Band bottom of a body-centred cubic array of antidots with space group I4̄3m

A particle in the infinite continuum has H = −∇²/(4π²) + V. The cell is spanned by perpendicular vectors of length 1, with the extra translation (1/2, 1/2, 1/2). With centres in fractional coordinates, V = 15 in cubes of side 0.28 (parallel to the axes) centred at (0.15, 0.15, 0.15), (0.15, 0.85, 0.85), (0.35, 0.35, 0.65) and (0.35, 0.65, 0.35); and V = 0 elsewhere. Bound its least energy E₀.

Bounds are rounded outwards (lower ones down, upper ones up), and each term in a sum's upper bound is rounded up. Percentage widths come from the printed numbers.

The cubes fill f = 8×0.28³ ≈ 0.175616 of the cell. So ⟨V⟩ ≈ 2.634, its variance is σ² ≈ 32.574, and 0 ≤ E₀ ≤ 2.64. Wave vectors are listed in the reciprocal basis, so exp(2πi G·r) is periodic for integers G = (h, j, l) with h + j + l even, and |G|² = h² + j² + l². The ground state is periodic, and every wave but the constant has kinetic energy t = |G|² ≥ 2. Temple's bound fails, since 2 doesn't exceed ⟨V⟩. Capping all those t at 2 lowers H to 2 + V minus 2 times the projector on the constant. So E is a lower bound if 2 + V − E is positive, with harmonic mean at least 2. At E = 0.31 that mean is 1/(0.175616/16.69 + 0.824384/1.69) ≈ 2.007.

The Fourier coefficients are V(G) = V f F S, where F is the product of sin x/x at x = π × side × each Cartesian component of G, and S is the mean of exp(−2πi G·r) over the centres. Let w sum |V(G)|² over a set of equivalent G, so that by Parseval the w total σ². Off the constant, H ≥ t, so by the Schur complement any E below 2 with Σ w/(t − E) ≤ ⟨V⟩ − E is a lower bound. Try E = −1.59, with F and w calculated from unrounded values:

G | count | t | F | S | w | w/(t + 1.59) ≤
(1, 1, 0) | 12 | 2 | 0.767 | 0.345 | 5.851 | 1.630
(2, 0, 0) | 6 | 4 | 0.558 | −0.309 | 1.24 | 0.222
(2, 1, 1) | 24 | 6 | 0.428 | −0.107 + 0.622i | 12.19 | 1.607
(2, 2, 0) | 12 | 8 | 0.312 | 0.095 | 0.0738 | 0.008
(3, 1, 0) | 24 | 10 | 0.160 | −0.559 | 1.33 | 0.115
(2, 2, 2) | 8 | 12 | 0.174 | −0.030 + 0.860i | 1.25 | 0.092
(3, 2, 1) | 48 | 14 | 0.089 | 0.173 + 0.238i | 0.229 | 0.015
(4, 0, 0) | 6 | 16 | −0.105 | −0.809 | 0.298 | 0.017

The remaining 10.11, or 31% of σ², has t ≥ 18 and adds at most 0.517. The total, 4.223, is under ⟨V⟩ − E ≥ 4.224, so E₀ ≥ −1.59, which is worse than 0.31, and even than min V.

Now keep all waves below t = Λ, and write [g] for a function's matrix in them. Schur's bound subtracts ([V²] − [V]²)/(Λ − E) from [V]. Capping the kinetic energy at Λ replaces [V] by [1/(Λ + V − E)]⁻¹ − Λ + E, since a positive g is at least [1/g]⁻¹. Either way, E is a lower bound if t plus that matrix has no eigenvalue below E.

waves | Λ | Ritz (upper) | Schur | capped | width/(⟨V⟩ − E₀) | time
1 | 2 | 2.64 | −3.40 | 0.31 | 127% | 5 ms
13 | 4 | 1.40 | −2.12 | 0.49 | 50% | 6 ms
55 | 10 | 0.86 | 0.42 | 0.67 | 10% | 15 ms
141 | 18 | 0.84 | 0.64 | 0.72 | 6.5% | 81 ms
381 | 34 | 0.806 | 0.749 | 0.762 | 2.4% | 0.8 s
959 | 62 | 0.800 | 0.774 | 0.777 | 1.3% | 11 s

So 0.777 ≤ E₀ ≤ 0.800. The table's percentages take ⟨V⟩ − E₀ as 1.834. From 141 waves on, the width falls about as Λ^−1.3. The Ritz state has kinetic energy 0.53, and 1.8% of its weight in the cubes, which fill 18%.

Second-order perturbation theory has Σw/t ≈ 2.926 + 0.310 + 2.032 + 0.009 + 0.133 + 0.104 + 0.016 + 0.019, plus at most 0.562. Its energy, in [−3.48, −2.91], is provably too low.

At other strengths:

V scaled by | ⟨V⟩ | capped, one wave | E₀ from 381 waves
−1 | −2.63 | −13.40 | [−9.72, −9.44]
0.25 | 0.66 | 0.23 | [0.411, 0.419]
1 | 2.63 | 0.31 | [0.762, 0.806]
4 | 10.54 | 0.34 | [0.99, 1.15]